Extinction rate of a population with infection and drift

Each site of an infinite chain is empty (0) or holds a particle (1). Strings of adjacent sites change as follows:
1 → 0 at rate 1
10 → 11 and 01 → 11 at rate 0.25 each
01 → 10 at rate 0.25
Bound the gap α above the empty state: the supremum of the rates at which the mean particle number decays exponentially from every finite start.

Bounds are rounded outwards (lower ones down, upper ones up). Percentages come from the printed bounds.

Let [w] count the occurrences of a pattern w, with * for any site, and let a prime denote the expected rate of change. Empty sites can be eliminated, as in [10] = [1] − [11]. Then
[1]′ = −0.5[1] − 0.5[11]
[11]′ = 0.5[1] − 2.75[11] + 0.75[1*1] − 0.5[111]

Lower bounds. These equations need not close. It is enough to find a combination F, at least a multiple of the particle number, with F′ ≤ −γF in every finite configuration; then α ≥ γ.
- F = [1] has F′ = −0.5[1] − 0.5[11]. On the configurations 1, 11, 101, 111, 1001, 1011, 1101, 1111, −F′/F is 0.50, 0.75, 0.50, 0.83, 0.50, 0.67, 0.67, 0.88. In general −F′ − 0.5F = 0.5[11] ≥ 0, so α ≥ 0.5.
- F = 30[1] − 7[11] = 23[1] + 7[01] has F′ = −18.5[1] + 4.25[11] − 5.25[1*1] + 3.5[111]. On the configurations 1, 11, 101, 111, 1001, 1011, 1101, 1111, −F′/F is 0.62, 0.62, 0.70, 0.64, 0.62, 0.68, 0.68, 0.65. In general −F′ − 0.61F = 0.2[1] + 0.02[11] + 5.25[101] + 1.75[111] ≥ 0, so α ≥ 0.61.

Upper bounds. Ending the process once its particles span more than 3 sites only speeds the decay. The shapes 1, 11, 101, 111 then have the generator G = [[−1.5,0.5,0,0], [2,−2.75,0.25,0.5], [2,0.25,−3.5,0.5], [0,2,1,−3.75]]. The vector f = (23, 34, 25, 31) has −Gf = (17.5, 25.75, 17.5, 23.25) ≤ 0.761f, so α ≤ 0.761. Widths 2, 4, 6, 9, 12 with f optimized give 0.946, 0.684, 0.6397, 0.63042, 0.629714 (the last in 4 s).

An F with F′ ≥ −γF likewise gives α ≤ γ. Linear programs over the patterns up to each length, verified in integers, give:
length | α ≥ | α ≤ | seconds
1 | 0.500 | 1.00 | 0.2
2 | 0.617 | 0.750 | 0.2
3 | 0.6280 | 0.674 | 0.2
4 | 0.62940 | 0.647 | 0.2
5 | 0.62961 | 0.6367 | 0.2
6 | 0.629640 | 0.6326 | 0.4
8 | 0.629650 | 0.63015 | 6

So 0.629650 ≤ α ≤ 0.629714, a width of 0.010% of the upper bound. Counts of single sites reach 79% of the upper bound.